The Neumann gap of a polyomino of 19 squares

· · A · · · ·
· B C · · · ·
D E F G H I J
K L M N O P Q
· · R · S · ·

With ∂ψ/∂n = 0 on the boundary of these 19 unit squares, the continuum −∇² has λ₁ = 0. Bound λ₂. How good are the upper bounds from its area and moments?

Bounds are rounded outwards (lower ones down, upper ones up). Widths and ratios come from the printed bounds.

Let m be the mean of ψ on a square. Over adjacent pairs, Σ(m − m′)² ≤ ∫|∇ψ|², and the variance within the squares is at most ∫|∇ψ|²/π². Adding the variances between and within them gives 1/λ₂ ≤ 1/a + 1/π², where a is the gap of the squares' graph Laplacian.

Dropping BE, DK, EL, GN, HO, IP and JQ leaves a tree. Join every pair of squares by its path. By Cauchy–Schwarz, 19/a is at most the largest total length of the paths through one link.

link | smaller side | sizes | each side's summed distances to it | total length
FM | KLMNOPQRS | 9, 10 | 17, 18 | 9×10 + 10×17 + 9×18 = 422
MN | NOPQS | 5, 14 | 8, 32 | 5×14 + 14×8 + 5×32 = 342
NO | OPQS | 4, 15 | 4, 46 | 4×15 + 15×4 + 4×46 = 304
FG | GHIJ | 4, 15 | 6, 34 | 4×15 + 15×6 + 4×34 = 286
GH | HIJ | 3, 16 | 3, 49 | 3×16 + 16×3 + 3×49 = 243
CF | ABC | 3, 16 | 2, 39 | 3×16 + 16×2 + 3×39 = 197
HI | IJ | 2, 17 | 1, 65 | 2×17 + 17×1 + 2×65 = 181
OP | PQ | 2, 17 | 1, 62 | 2×17 + 17×1 + 2×62 = 175
LM | KL | 2, 17 | 1, 42 | 2×17 + 17×1 + 2×42 = 135
EF | DE | 2, 17 | 1, 41 | 2×17 + 17×1 + 2×41 = 133
IJ | J | 1, 18 | 0, 82 | 18 + 82 = 100
PQ | Q | 1, 18 | 0, 79 | 18 + 79 = 97
OS | S | 1, 18 | 0, 64 | 18 + 64 = 82
KL | K | 1, 18 | 0, 59 | 18 + 59 = 77
DE | D | 1, 18 | 0, 58 | 18 + 58 = 76
AC | A | 1, 18 | 0, 56 | 18 + 56 = 74
BC | B | 1, 18 | 0, 56 | 18 + 56 = 74
MR | R | 1, 18 | 0, 44 | 18 + 44 = 62

So a ≥ 19/422 and λ₂ ≥ 0.0448. The full Laplacian has the diagonal (1, 2, 3, 2, 4, 4, 3, 3, 3, 2, 2, 3, 4, 3, 4, 3, 2, 1, 1). With 0.159 taken off it, the pivots are 0.841, 1.84, 1.11, 1.84, 2.49, 2.05, 2.35, 2.42, 2.43, 1.43, 1.11, 0.615, −0.994, 5.92, 3.42, 1.94, 0.267, 0.836, 0.015. Only M's is negative, so a > 0.159 and λ₂ ≥ 0.156. From above, try a bilinear ψ with these corner values:

  ·   · −16 −16   ·   ·   ·   ·
  · −15 −15 −15   ·   ·   ·   ·
−17 −15 −13  −7   6  16  22  24
−17 −15 −11  −3   7  16  22  24
−17 −15  −9  −4   9  15  22  24
  ·   ·  −7  −8  14  13   ·   ·

Summed from A to S, ∫|∇ψ|² = (6 + 16 + 240 + 24 + 64 + 352 + 840 + 544 + 216 + 24 + 24 + 160 + 264 + 804 + 348 + 256 + 24 + 66 + 100)/6 = 2186/3, ∫ψ² = (8652 + 7576 + 5736 + 9228 + 6592 + 2776 + 438 + 4828 + 13104 + 19056 + 9228 + 5704 + 1770 + 582 + 5142 + 12784 + 19056 + 1788 + 5890)/36 = 69965/18 and ∫ψ = −1/4. Without its mean, ψ gives λ₂ ≤ 0.188. On triangles of diameter h, Crouzeix–Raviart elements with Liu's correction, and conforming linear ones, give these lower and upper bounds:

h | edges | lower | upper | width/upper | time
1 | 127 | 0.164 | 0.190 | 14% | 9 ms
1/2 | 482 | 0.1715 | 0.1813 | 5.4% | 20 ms
1/4 | 1876 | 0.1744 | 0.1783 | 2.2% | 40 ms
1/8 | 7400 | 0.1756 | 0.1771 | 0.85% | 0.3 s (also bounding λ₃ to λ₆)

From the picture's lower left corner, the centroid is (125/38, 81/38), the variances of x and y are 14761/4332 and 4561/4332, and their covariance is −123/361. So 4x − y, less its mean, gives λ₂ ≤ 0.292, which is 1.6 times the table's 0.1771. The disc of equal area (Szegő–Weinberger) gives 1.8412²π/19 ≤ 0.561, or 3.2 times.